Casimir bounds for a Heisenberg magnet on a square pyramid

Site i has spin sᵢ and spin vector Sᵢ (ħ = 1). Enclose the lowest eigenvalue E₀ of
  (a) H = 2S₁·S₂ + 2S₁·S₄ + 2S₁·S₅ + 2S₂·S₃ + S₂·S₅ + 2S₃·S₄ + 2S₃·S₅ + S₄·S₅, with all spins 1
  (b) H = S₁·S₂ + S₁·S₄ + S₁·S₅ + S₂·S₃ + S₂·S₅ + S₃·S₄ + S₃·S₅ + S₄·S₅, with all spins 1/2
  (c) H = S₁·S₂ + S₁·S₄ + 2S₁·S₅ + S₂·S₃ + S₂·S₅ + S₃·S₄ + 2S₃·S₅ + 2S₄·S₅, with all spins 1/2

Bounds are rounded outwards (lower ones down, upper ones up). Percentages come from the rounded numbers as printed.

(a) Giving each term its own lowest eigenvalue, E₀ ≥ −28. Larger blocks can do better, and the addition of angular momenta solves some of them.

If the spins of two groups of sites add up to p ≥ q, the scalar product of their spin vectors is at least −q(p + 1). Allowing stars (a site with some of its neighbours), write H as the sum of the left sides in
  (3/2)S₁·(S₂ + S₄ + S₅) ≥ −(3/2)·1·4 = −6
  (1/2)S₂·(S₁ + S₃ + S₅) ≥ −(1/2)·1·4 = −2
  (3/2)S₃·(S₂ + S₄ + S₅) ≥ −6
  (1/2)S₄·(S₁ + S₃ + S₅) ≥ −2
  (1/2)S₅·(S₁ + S₂ + S₃ + S₄) ≥ −(1/2)·1·5 = −5/2
The shared terms add up: 3/2 + 1/2 = 2 for S₁·S₂, S₁·S₄, S₁·S₅, S₃·S₄, S₃·S₅; 1/2 + 3/2 = 2 for S₂·S₃; 1/2 + 1/2 = 1 for S₂·S₅, S₄·S₅. So E₀ ≥ −37/2 = −18.5.

Over all pairs of a group with total spin S, Σ Sᵢ·Sⱼ = [S(S+1) − Σ sᵢ(sᵢ+1)]/2. Allowing fully connected groups, write H as the sum of the left sides in
  2S₁·(S₂ + S₄ + S₅) ≥ −2·1·4 = −8
  S₃·(S₂ + S₄) ≥ −1·3 = −3
  S₂·S₃ + S₂·S₅ + S₃·S₅ ≥ (0 − 3·2)/2 = −3
  S₃·S₄ + S₃·S₅ + S₄·S₅ ≥ −3
Here 1 + 1 = 2 for S₂·S₃, S₃·S₄, S₃·S₅. So E₀ ≥ −17. Allowing bipartite blocks (two groups with every bond between them) gains nothing.

For an upper bound, take the state with
  S₁ + S₃ (spin 2) and S₂ + S₄ + S₅ (spin 3) coupled to spin 1 up, with scalar product −8 and ⟨S₁ᶻ⟩ = ⟨S₃ᶻ⟩ = −1/2, ⟨S₂ᶻ⟩ = ⟨S₄ᶻ⟩ = ⟨S₅ᶻ⟩ = 2/3
In a group of sites at its largest spin p, Sᵢ acts as sᵢ/p times the group's spin, and an inner bond gives sᵢsⱼ. The moments follow from a rule: if spins p and q are coupled to total spin S with Sᶻ = S, the first has the mean z component [S(S+1) + p(p+1) − q(q+1)]/(2S + 2). This gives ⟨H⟩ = 2·(−4/3) + 2·(−4/3) + 2·(−4/3) + 2·(−4/3) + 1 + 2·(−4/3) + 2·(−4/3) + 1 = −14.

Hence −17 ≤ E₀ ≤ −14, a gap of 21% of the trial energy's depth below the spectrum's mean (at 0). Numerically (uncertified) E₀ ≈ −14.0000, so the lower bound has all of the slack.

(b) Term by term, E₀ ≥ −6.

Allowing stars, write H as the sum of the left sides in
  (1/2)S₁·(S₂ + S₄ + S₅) ≥ −(1/2)·(1/2)·(5/2) = −5/8
  (1/2)S₂·(S₁ + S₃ + S₅) ≥ −5/8
  (1/2)S₃·(S₂ + S₄ + S₅) ≥ −5/8
  (1/2)S₄·(S₁ + S₃ + S₅) ≥ −5/8
  (1/2)S₅·(S₁ + S₂ + S₃ + S₄) ≥ −(1/2)·(1/2)·3 = −3/4
Here 1/2 + 1/2 = 1 for S₁·S₂, S₁·S₄, S₁·S₅, S₂·S₃, S₂·S₅, S₃·S₄, S₃·S₅, S₄·S₅. So E₀ ≥ −13/4 = −3.25.

Allowing fully connected groups, write H as the sum of the left sides in
  (1/2)S₂·(S₁ + S₃) ≥ −(1/2)·(1/2)·2 = −1/2
  (1/2)S₄·(S₁ + S₃) ≥ −1/2
  (1/2)[S₁·S₂ + S₁·S₅ + S₂·S₅] ≥ (1/2)(3/4 − 3·(3/4))/2 = −3/8
  (1/2)[S₁·S₄ + S₁·S₅ + S₄·S₅] ≥ −3/8
  (1/2)[S₂·S₃ + S₂·S₅ + S₃·S₅] ≥ −3/8
  (1/2)[S₃·S₄ + S₃·S₅ + S₄·S₅] ≥ −3/8
Here 1/2 + 1/2 = 1 for S₁·S₂, S₂·S₃, S₁·S₄, S₃·S₄, S₁·S₅, S₂·S₅, S₄·S₅, S₃·S₅. So E₀ ≥ −5/2 = −2.5. Allowing bipartite blocks gains nothing.

For an upper bound, take the state with
  S₂ + S₄ (spin 1) and S₁ + S₃ (spin 1) coupled to spin 0, with scalar product −2
  S₅ᶻ = 1/2
A bond between separate factors of the state gives ⟨Sᵢᶻ⟩⟨Sⱼᶻ⟩. This gives ⟨H⟩ = −1/2 − 1/2 − 1/2 − 1/2 = −2.

Hence −2.5 ≤ E₀ ≤ −2, a gap of 25% of the trial energy's depth below the spectrum's mean (at 0). Numerically E₀ ≈ −2.0000, so the lower bound has all of the slack.

(c) Term by term, E₀ ≥ −33/4.

Allowing stars, write H as the sum of the left sides in
  (1/2)S₁·(S₂ + S₄ + S₅) ≥ −5/8
  (1/2)S₂·(S₁ + S₃) ≥ −1/2
  (1/2)S₃·(S₂ + S₄ + S₅) ≥ −5/8
  (1/2)S₄·(S₁ + S₃ + S₅) ≥ −5/8
  (1/2)S₅·(S₁ + S₃ + S₄) ≥ −5/8
  S₅·(S₁ + S₂ + S₃ + S₄) ≥ −(1/2)·3 = −3/2
Here 1/2 + 1/2 = 1 for S₁·S₂, S₁·S₄, S₂·S₃, S₃·S₄; 1/2 + 1/2 + 1 = 2 for S₁·S₅, S₃·S₅, S₄·S₅. So E₀ ≥ −9/2 = −4.5.

Allowing fully connected groups, write H as the sum of the left sides in
  (1/2)S₂·(S₁ + S₃) ≥ −1/2
  (1/2)S₅·(S₁ + S₃) ≥ −1/2
  (1/2)[S₁·S₂ + S₁·S₅ + S₂·S₅] ≥ −3/8
  S₁·S₄ + S₁·S₅ + S₄·S₅ ≥ (3/4 − 3·(3/4))/2 = −3/4
  (1/2)[S₂·S₃ + S₂·S₅ + S₃·S₅] ≥ −3/8
  S₃·S₄ + S₃·S₅ + S₄·S₅ ≥ −3/4
Here 1/2 + 1/2 = 1 for S₁·S₂, S₂·S₃, S₂·S₅; 1/2 + 1/2 + 1 = 2 for S₁·S₅, S₃·S₅; 1 + 1 = 2 for S₄·S₅. So E₀ ≥ −13/4 = −3.25. Allowing bipartite blocks gains nothing.

For an upper bound, take 5a + 3b − 2c, where a = (1,2)(3,5), b = (2,5)(3,4), c = (1,5)(2,3) are products of singlets (↑↓ − ↓↑)/√2, with the free spin up. Between two of them, Sᵢ·Sⱼ is −3/4 or 3/4 times the overlap if their bonds link i to j in an odd or even number of steps, and otherwise 0. So
  ⟨a|H|a⟩ = (3/4)(−1 − 2) = −9/4
  ⟨a|b⟩ = −1/4, ⟨a|H|b⟩ = (−3/16)(−1 + 1 + 2 + 1 − 1 − 1 − 2 + 2) = −3/16
  ⟨a|c⟩ = −1/2, ⟨a|H|c⟩ = (−3/8)(−1 − 2 − 1 + 1 − 2) = 15/8
  ⟨b|H|b⟩ = (3/4)(−1 − 1) = −3/2
  ⟨b|c⟩ = −1/4, ⟨b|H|c⟩ = (−3/16)(1 + 1 − 2 − 1 − 1 − 1 + 2 − 2) = 9/16
  ⟨c|H|c⟩ = (3/4)(−2 − 1) = −9/4
and ⟨H⟩ = [25·(−9/4) + 30·(−3/16) − 20·(15/8) + 9·(−3/2) − 12·(9/16) + 4·(−9/4)]/[25 + 30·(−1/4) − 20·(−1/2) + 9 − 12·(−1/4) + 4] = −343/116 ≤ −2.9568.

Hence −3.25 ≤ E₀ ≤ −2.9568, a gap of 9.9% of the trial energy's depth below the spectrum's mean (at 0). Numerically E₀ ≈ −2.9571, so the lower bound has over 99% of the slack.